Error bounds on the dipole moment μ_z of NF₂⁺

NF₂⁺ lies in the yz plane, with z pointing from N along the bisector of its two equal bonds. It has N–F = 1.24 Å and ∠FNF = 108°. Ĥ is the Coulomb Hamiltonian of 16 electrons (8 more are frozen) in 11 orbitals: 2b₂² 4a₁² 3b₂² 5a₁² 1b₁² 4b₂² 1a₂² 6a₁² of Hartree–Fock (RHF) in cc-pVDZ, and the 3 virtual combinations closest to the STO-3G space. Its rounded integrals define a finite-basis problem, not the continuum one. Energies are in mEh, with totals counted from E(RHF) = −252.739 Eh. The Fock levels are 2b₂ −2107 (84% on F), 4a₁ −1487 (66% on F), 3b₂ −1270 (77% on F), 5a₁ −1251 (70% on F), 1b₁ −1204 (75% on F), 4b₂ −1083 (100% on F), 1a₂ −1077 (100% on F), 6a₁ −987 (52% on N), 2b₁ −342 (75% on N), 7a₁ 86 (53% on N) and 5b₂ 89 (61% on N). Percentages are uncertified weights of orbitals on sets of like atoms and, below, of vectors in excitations i → a of the RHF determinant (only the largest are listed).

ψ is the lowest of 2351 ¹A₁ states (in C₂v), and A is the dipole moment μ_z, Σqz over all charges q, about the centre of nuclear charge (in D). Operators are projected on these states. Enclose ⟨A⟩ in ψ from the means E, a and standard deviations σ, Δ of Ĥ, A in trial states φ: the normalized Møller–Plesset wavefunctions through a given order. A sharp floor under the second level may be used. Bounds are rounded outwards. Widths are taken from the printed bounds; other table entries, intermediate steps and diagnostics use unrounded values.

As an exception, ratios quoted in the text come from the printed numbers. Bounds on sin θ are rounded up, and the worst-case cos θ down.

The one-electron matrix of A has the rounded eigenvalues −2.43, −1.7, −0.98, −0.9, −0.87, −0.8, 0.31, 0.68, 2.5, 2.79, 4.22, and the frozen electrons add 0.79. Filling the unrounded ones from either end with 8 pairs gives A₋ = −12.6 ≤ A ≤ A₊ = 16.7. Shell by shell, RHF gives 0.785 (frozen electrons) − 2×0.408 (2b₂) − 2×0.024 (4a₁) − 2×0.662 (3b₂) + 2×0.453 (5a₁) − 2×0.243 (1b₁) − 2×0.785 (4b₂) − 2×0.895 (1a₂) + 2×1.708 (6a₁) ≈ −0.93. The determinant's Δ² = 2×1.61² (3b₂ → 5b₂) + 2×1.42² (1b₁ → 2b₁) + 2×0.766² (5a₁ → 7a₁) + 2×0.745² (6a₁ → 7a₁) + 2×0.390² (4a₁ → 7a₁) + 2×0.351² (2b₂ → 5b₂) + … ≈ 3.48², and its σ² = 502² is 12% 3b₂ 1b₁ → 2b₁ 5b₂, 5.4% 3b₂² → 5b₂² and 4.9% 1b₁² → 2b₁². The second ¹A₁ level (83% 6a₁² → 2b₁²), rounded down, is β = 247. A verified Cholesky factorization of Ĥ − β plus a rank-one term proves that only ψ lies below it (this step needs the whole matrix, and is not timed below).

Write ψ = φ cos θ + χ sin θ, with χ ⊥ φ. Any admixture of levels above β adds to the spread of φ's energy, so (Temple, Eckart) tan θ ≤ σ/(β − E), which for order 1 is 237.7/(247 + 112.6): at worst, sin θ = 0.5515 and cos θ = 0.8341. If B ⪰ 0 has mean b in φ, Cauchy–Schwarz gives ⟨B⟩ ≥ ⟨ψ|B|φ⟩²/b ≥ (b cos θ − Δ sin θ)²/b for a positive bracket (Weinhold). Here a = −0.81 and Δ = 3.001. For B = A + 12.6 the bracket is 11.79×0.8341 − 3.001×0.5515 = 8.18, so ⟨A⟩ ≥ −12.6 + 8.18²/11.79 ≈ −7.0. For B = 16.7 − A the bracket is 17.51×0.8341 − 3.001×0.5515 = 12.95, so ⟨A⟩ ≤ 16.7 − 12.95²/17.51 ≈ 7.2.

The same steps for each trial state, with the milliseconds taken to find it, give:
φ | dimension | ms | E | σ | a | Δ | sin θ ≤ | lower | upper
RHF | 1 | <0.1 | 0.0 | 502 | −0.93 | 3.48 | 0.898 | −12.3 | 15.5
order 1 | 94 | 3 | −112.6 | 238 | −0.81 | 3.00 | 0.552 | −7.0 | 7.2
order 2 | 1269 | 6 | −130.9 | 163 | −0.55 | 3.00 | 0.396 | −4.5 | 4.3
order 3 | 2351 | 8 | −135.4 | 145 | −0.60 | 2.97 | 0.356 | −4.0 | 3.6
order 4 | 2351 | 10 | −136.4 | 153 | −0.53 | 2.99 | 0.372 | −4.2 | 3.9
order 6 | 2351 | 14 | −135.1 | 206 | −0.53 | 3.00 | 0.475 | −5.6 | 5.8
order 8 | 2351 | 17 | −130.6 | 295 | −0.53 | 3.01 | 0.617 | −7.8 | 8.8

Order 4 has a lower energy than order 3 but a weaker bound on θ. Every interval contains the RHF value, −0.93, so the direction of the correlation shift is not decided. The sign of ⟨A⟩ is left open. The width at order 3 is 20 times 0.371, the distance from RHF's −0.925 to the uncertified true −0.554.

Diagonalization (uncertified) gives E₀ = −139.93 and ⟨A⟩ = −0.554, and locates the slack. For some of the trial states, the table compares the bound on sin θ that an exact E₀ would allow with the true value, and then shows what the error χ is made of and how much it changes ⟨A⟩:
φ | E − E₀ | Eckart's √((E − E₀)/(β − E₀)) | true sin θ | χ | unsigned cosine of χ and (A − a)φ | linear term, sin 2θ ⟨χ, Aφ⟩ | ⟨A⟩ − a
order 1 | 27 | 0.27 | 0.17 | 59% singles | 0.24 | 0.25 | 0.26
order 2 | 9.1 | 0.16 | 0.094 | 42% doubles | 0.026 | −0.015 | −0.0090
order 3 | 4.5 | 0.11 | 0.058 | 51% singles | 0.11 | 0.036 | 0.041
order 4 | 3.5 | 0.096 | 0.036 | 44% doubles | 0.11 | −0.024 | −0.020
order 6 | 4.8 | 0.12 | 0.026 | 31% triples | 0.17 | −0.026 | −0.020

At order 2, the bound on sin θ is 4.2 times the truth: it allows for an error only 387 above E₀, while the root-mean-square excitation is 1740.

With order 3's sin θ ≤ 0.356, other observables are bounded too:
observable | range | RHF | a | Δ | lower | upper
quadrupole moment Θ_xx, ½Σq(3x² − r²) over all charges q, about the centre of nuclear charge (in ea₀²) | [−11, 3.9] | −0.005 | −0.3 | 1.84 | −2.9 | 1.4
electron repulsion, Σ1/r_ij over pairs of the 16 active electrons (in Eh) | [55.6, 66.6] | 57.9 | 57.6 | 1.02 | 56.7 | 59.5

Varying N–F, with new orbitals, order 3 gives:
N–F | β − E | σ | sin θ ≤ | range | a | Δ | lower | upper
1.10 Å | 475 | 62.2 | 0.130 | [−11.5, 16.2] | −0.1 | 2.72 | −1.1 | 0.9
1.24 Å | 382 | 145 | 0.356 | [−12.6, 16.7] | −0.6 | 2.97 | −4.0 | 3.6
1.50 Å | 178 | 300 | 0.860 | [−14.8, 17.9] | −1.4 | 3.40 | −13.7 | 15.5
1.70 Å | 78 | 193 | 0.929 | [−16.6, 19.1] | −2.0 | 3.47 | −16.3 | 18.1
2.00 Å | −13 | 107 | no bound | – | – | – | – | –